A sum of squares for eight Pauli strings on four qubits

Each site has a spin ½ with Pauli matrices X, Y, Z, and a string is a product of these. Enclose the lowest eigenvalue E₀ of
  (a) H = Y₁ + X₂ + Y₃ + X₁X₄ − Z₂X₃ + X₂X₄ + X₃Z₄ + Z₃Z₄
  (b) H = 2Y₁ + X₂ − 2Y₃ + 2X₁X₄ + 2Z₂X₃ + X₂X₄ + X₃Z₄ − 2Z₃Z₄

Bounds are rounded outwards (lower ones down, upper ones up). Unless stated otherwise, percentages come from the rounded numbers as printed.

(a) Giving each term its own lowest eigenvalue, E₀ ≥ −8. The aim is to write the energy as a constant plus squares A†A, whose means cannot be negative. In A†A, two strings with real coefficients leave a cross term only if they commute, and a relative factor i reverses that. Take
  A₁ = 3 + Y₃ − Z₂X₃ + X₂X₄ + X₃Z₄ + Z₃Z₄
    A₁² = 14 + 6Y₃ − 6Z₂X₃ + 6X₂X₄ + 6X₃Z₄ + 6Z₃Z₄ + 2X₂Y₃X₄ − 2Z₂Z₄
  A₂ = 3 + 2Y₁ + 2X₁X₄
    A₂² = 17 + 12Y₁ + 12X₁X₄
  A₃ = 3 + 3X₂ + Z₂Z₄
    A₃² = 19 + 18X₂ + 6Z₂Z₄
Let W = 6A₁² + 3A₂² + 2A₃², and compare it with the energy term by term:
operator | coefficient in W | in 36H
Y₁ | 3·12 = 36 | 36
X₂ | 2·18 = 36 | 36
Y₃ | 6·6 = 36 | 36
X₁X₄ | 3·12 = 36 | 36
Z₂X₃ | 6·(−6) = −36 | −36
X₂X₄ | 6·6 = 36 | 36
X₃Z₄ | 6·6 = 36 | 36
Z₃Z₄ | 6·6 = 36 | 36
X₂Y₃X₄ | 6·2 = 12 | 0
Z₂Z₄ | 6·(−2) + 2·6 = 0 | 0
1 | 6·14 + 3·17 + 2·19 = 173 | 0
So 36H = W − 173 − 12X₂Y₃X₄. As ⟨W⟩ ≥ 0 and no string's mean exceeds 1 in size, E₀ ≥ (−173 − 12)/36 = −185/36 ≥ −5.1389.

For an upper bound, take these blocks side by side (unnormalized, with Z = 1 on ↑):
  3|↑⟩ + (−2 − 2i)|↓⟩ on site 1, with ⟨X₁⟩ = ⟨Y₁⟩ = −12/17
  (3 + i)|↑↑↑⟩ + 5|↑↑↓⟩ + (1 − 4i)|↑↓↑⟩ + (2 − 3i)|↑↓↓⟩ + (−3 − 2i)|↓↑↑⟩ + (−4 − i)|↓↑↓⟩ + 5i|↓↓↑⟩ + (−1 + 3i)|↓↓↓⟩ on sites 2, 3 and 4, with ⟨X₂⟩ = −62/65, ⟨Y₃⟩ = ⟨X₂X₄⟩ = −56/65, ⟨X₄⟩ = 58/65, ⟨Z₂X₃⟩ = 18/65, ⟨X₃Z₄⟩ = −22/65, ⟨Z₃Z₄⟩ = −19/65
A term's mean is the product of its parts' means in the blocks. This gives ⟨H⟩ = −12/17 − 62/65 − 56/65 + (−12/17)·(58/65) − 18/65 − 56/65 − 22/65 − 19/65 = −5437/1105 ≤ −4.9203.

Hence −5.1389 ≤ E₀ ≤ −4.9203, a gap of 4.4% of the trial energy's depth below the spectrum's mean (at 0). Numerically (uncertified) E₀ ≈ −4.9691, so the lower bound has 78% of the slack. Of the unrounded lower bound's slack in the ground state, in shares rounded to add up, the squares in turn hold 41%, 33%, 26%, and the leftover terms 0%.

(b) Term by term, E₀ ≥ −13. Take
  A₁ = 10 + 8Y₁ + 8X₁X₄ − iX₁X₃Y₄ + 2iX₁Z₃Y₄
    A₁†A₁ = 233 + 160Y₁ + 160X₁X₄ − 16Z₁X₃Y₄ + 32Z₁Z₃Y₄ + 16X₃Z₄ − 32Z₃Z₄
  A₂ = 4 + 4X₂ − iZ₁X₄ − 2Z₂Z₄
    A₂†A₂ = 37 + 32X₂ − 16Z₂Z₄ − 4Z₁Z₂Y₄
  A₃ = 4 + (4 − 5i)X₃Z₄ − 8Z₃Z₄ − iZ₁X₄ − 4iZ₂Y₃Z₄ + 3iX₂X₃Y₄ − iX₂Z₃Y₄ + 2Z₂Z₄
    A₃†A₃ = 152 + 32X₃Z₄ − 64Z₃Z₄ + 16Z₂Z₄ − 80Y₃ + 8Z₁X₃Y₄ + 40X₂X₄ − 10X₂Y₃X₄ + 80Z₂X₃ − 16Z₁Z₃Y₄ + 4Z₁Z₂Y₄
Let W = A₁†A₁ + 2A₂†A₂ + 2A₃†A₃:
operator | in W | in 80H
Y₁ | 160 | 160
X₂ | 2·32 = 64 | 80
Y₃ | 2·(−80) = −160 | −160
X₁X₄ | 160 | 160
Z₂X₃ | 2·80 = 160 | 160
X₂X₄ | 2·40 = 80 | 80
X₃Z₄ | 16 + 2·32 = 80 | 80
Z₃Z₄ | −32 + 2·(−64) = −160 | −160
Z₁X₃Y₄ | −16 + 2·8 = 0 | 0
Z₁Z₃Y₄ | 32 + 2·(−16) = 0 | 0
Z₂Z₄ | 2·(−16) + 2·16 = 0 | 0
Z₁Z₂Y₄ | 2·(−4) + 2·4 = 0 | 0
X₂Y₃X₄ | 2·(−10) = −20 | 0
1 | 233 + 2·37 + 2·152 = 611 | 0
So 80H = W − 611 + 16X₂ + 20X₂Y₃X₄. Thus E₀ ≥ (−611 − 16 − 20)/80 = −8.0875.

For an upper bound, take these blocks side by side:
  3|↑⟩ + (−2 − 2i)|↓⟩ on site 1, with ⟨X₁⟩ = ⟨Y₁⟩ = −12/17
  5|↑↑↑⟩ + 3|↑↑↓⟩ + (−2 + 3i)|↑↓↑⟩ + (−1 + 4i)|↑↓↓⟩ + (−4 − i)|↓↑↑⟩ + (−3 − 2i)|↓↑↓⟩ − 3i|↓↓↑⟩ − 5i|↓↓↓⟩ on sites 2, 3 and 4, with ⟨X₂⟩ = −29/32, ⟨Y₃⟩ = 27/32, ⟨X₄⟩ = 29/32, ⟨X₂X₄⟩ = −27/32, ⟨Z₂X₃⟩ = −13/32, ⟨X₃Z₄⟩ = −7/32, ⟨Z₃Z₄⟩ = 5/16
This gives ⟨H⟩ = 2·(−12/17) − 29/32 − 2·(27/32) + 2·(−12/17)·(29/32) + 2·(−13/32) − 27/32 − 7/32 − 2·(5/16) = −4235/544 ≤ −7.7849.

Hence −8.0875 ≤ E₀ ≤ −7.7849, a gap of 3.9% of the trial energy's depth below the spectrum's mean (at 0). Numerically E₀ ≈ −7.9028, so the lower bound has 61% of the slack. The squares hold 9%, 51%, 23%, and the leftover terms 17%.